A moment hierarchy for spins 3/2 on a polyhedron of 4 triangles, 8 quadrilaterals and 4 pentagons

All 18 sites have spin s = 3/2. H = Σ J Sᵢ·Sⱼ over 32 bonds:
J = 1 on the path 1–2–…–18, 1–11, 1–13, 2–10, 3–13, 3–14, 4–10, 5–8, 6–14, 6–15, 7–16, 8–17, 9–11, 9–17, 12–18, 15–18
It has 6.9×10¹⁰ states and 8 site symmetries. Enclose its ground-state energy E₀.

Bounds are rounded outwards (lower ones down, upper ones up). Gaps and percentages come from the printed bounds.

Luttinger–Tisza. As a matrix, J + diag(μ) ⪰ 0 for μ = 2.92 on {1,2,4,5,7,12,16,18}, 3.09 on {3,6,8,10,11,13,15,17} and 1.31 on {9,14}. Then H + ½Σ μSᵢ² is a sum of squares, and E₀ ≥ −½Σ μ s(s+1) = −½(8×2.92×3.75 + 8×3.09×3.75 + 2×1.31×3.75) ≥ −95.063. With s² instead, unentangled states have ⟨H⟩ ≥ −57.038.

Or split H into solvable pieces and their symmetry images, and add up the minima. S(A) sums the spins on the sites A:
  0.5 S₁·S(2,11,13) ≥ −0.5×(3/2)×(9/2 + 1) = −4.125; likewise S₂·S(1,3,10), S₇·S(6,8,16) and S₁₆·S(7,15,17)
  0.5 S(1,12)·S(11,13) ≥ −0.5×3×(3 + 1) = −6; likewise S(2,4)·S(3,10), S(5,7)·S(6,8) and S(15,17)·S(16,18)
  0.5 S₄·S(3,5,10) ≥ −0.5×(3/2)×(9/2 + 1) = −4.125; likewise S₅·S(4,6,8), S₁₂·S(11,13,18) and S₁₈·S(12,15,17)
  0.5 S(3,13,14)² ≥ 0.5×(1/2)×(3/2) = 0.375; likewise S(6,14,15)², S(8,9,17)² and S(9,10,11)²
Pairs in several pieces get their full J: 2×0.5 = 1 on 1–2, 1–11, 3–4, 4–5 (and pairs equivalent by symmetry). Subtract the squares' s(s+1) terms, 6×3.75 = 22.5. So E₀ ≥ −4×4.125 − 4×6 − 4×4.125 + 4×0.375 − 22.5 = −78. Luttinger–Tisza's optimum would make 0.5 S(1,12)·S(11,13) ≈ −7.4, below its minimum.

Matrix-product states of spin 0 keeping 10, 30, 100 and 300 multiplets (16 s) certify E₀ ≤ −65.049, −66.814, −67.233 and −67.253. From below, minimize ⟨H⟩ over moments that obey ⟨O†O⟩ ≥ 0 for O in a growing span of operators, and two commutator conditions that any ground state meets. Quadratics are Sᵢ·Sⱼ, Sᵢ×Sⱼ and the symmetric traceless tensors SᵢᵃSⱼᵇ (also with i = j). Gaps are relative to the best trial energy, −67.253:
  the identity and the 18 spins, which is Luttinger–Tisza with the best μ (30 moments, <0.1 s): E₀ ≥ −94.948, gap 41%
  + quadratics on the 32 bonds (331 moments, 0.1 s): E₀ ≥ −69.496, gap 3.3%
  + quadratics on 88 pairs within distance 2 (1240 moments, 1 s): E₀ ≥ −68.924, gap 2.5%
  + quadratics on all 153 pairs (1668 moments, 5 s): E₀ ≥ −68.550, gap 1.9%
  + ⟨[H, Sᵢ·Sⱼ×Sₖ]⟩ = 0 (1668 moments, 4 s): E₀ ≥ −68.479, gap 1.8%
  + ⟨[O†, [H, O]]⟩ ≥ 0 (1668 moments, 13 s): E₀ ≥ −68.339, gap 1.6%
So −3.7967 ≤ E₀/18 ≤ −3.7362. Entanglement gains at least −57.038 + 67.253 = 10.215, and the enclosure's width, 1.086, is 11% of that.

The quadratics gain 26.398 in reaching −68.550. That bound falls to −70.928 (9% of the gain lost) without Sᵢ·Sⱼ, falls to −83.112 (55% of the gain lost) without Sᵢ×Sⱼ and falls to −68.571 (under 1% of the gain lost) without the tensors.

Uncertified mean ⟨Sᵢ·Sⱼ⟩ in the last relaxation (trial state in brackets), for 48 of the 153 pairs:
  distance 1: −2.56 (−2.62) on 2 pairs like 1–2, −2.62 (−2.56) on 8 pairs like 1–11, −2.59 (−2.52) on 8 pairs like 3–4, −1.84 (−1.76) on 4 pairs like 3–13, −1.17 (−1.16) on 8 pairs like 3–14, −2.43 (−2.52) on 2 pairs like 4–5
  distance 2: 1.82 (1.84) on 8 pairs like 1–3
  distance 3: −1.90 (−1.97) on 4 pairs like 1–4
  distance 4: 1.72 (1.79) on 4 pairs like 1–5
The pieces' gap of 16% arises as the trial state's unrounded correlations give 0.5 S₁·S(2,11,13) ≈ −3.86 against −4.125, 0.5 S(1,12)·S(11,13) ≈ −5.08 against −6, 0.5 S₄·S(3,5,10) ≈ −3.79 against −4.125 and 0.5 S(3,13,14)² ≈ 1.5 against 0.375.

With ⟨H⟩ at most the trial energy, quadratics and commutators certify that in any ground state ⟨Sᵢ·Sⱼ⟩, averaged over the 8 pairs like 3–14, is in [−1.52, −0.67], out of [−3.75, 2.25]. Likewise S(S+1) ≤ 11.8, so the total spin is at most 2.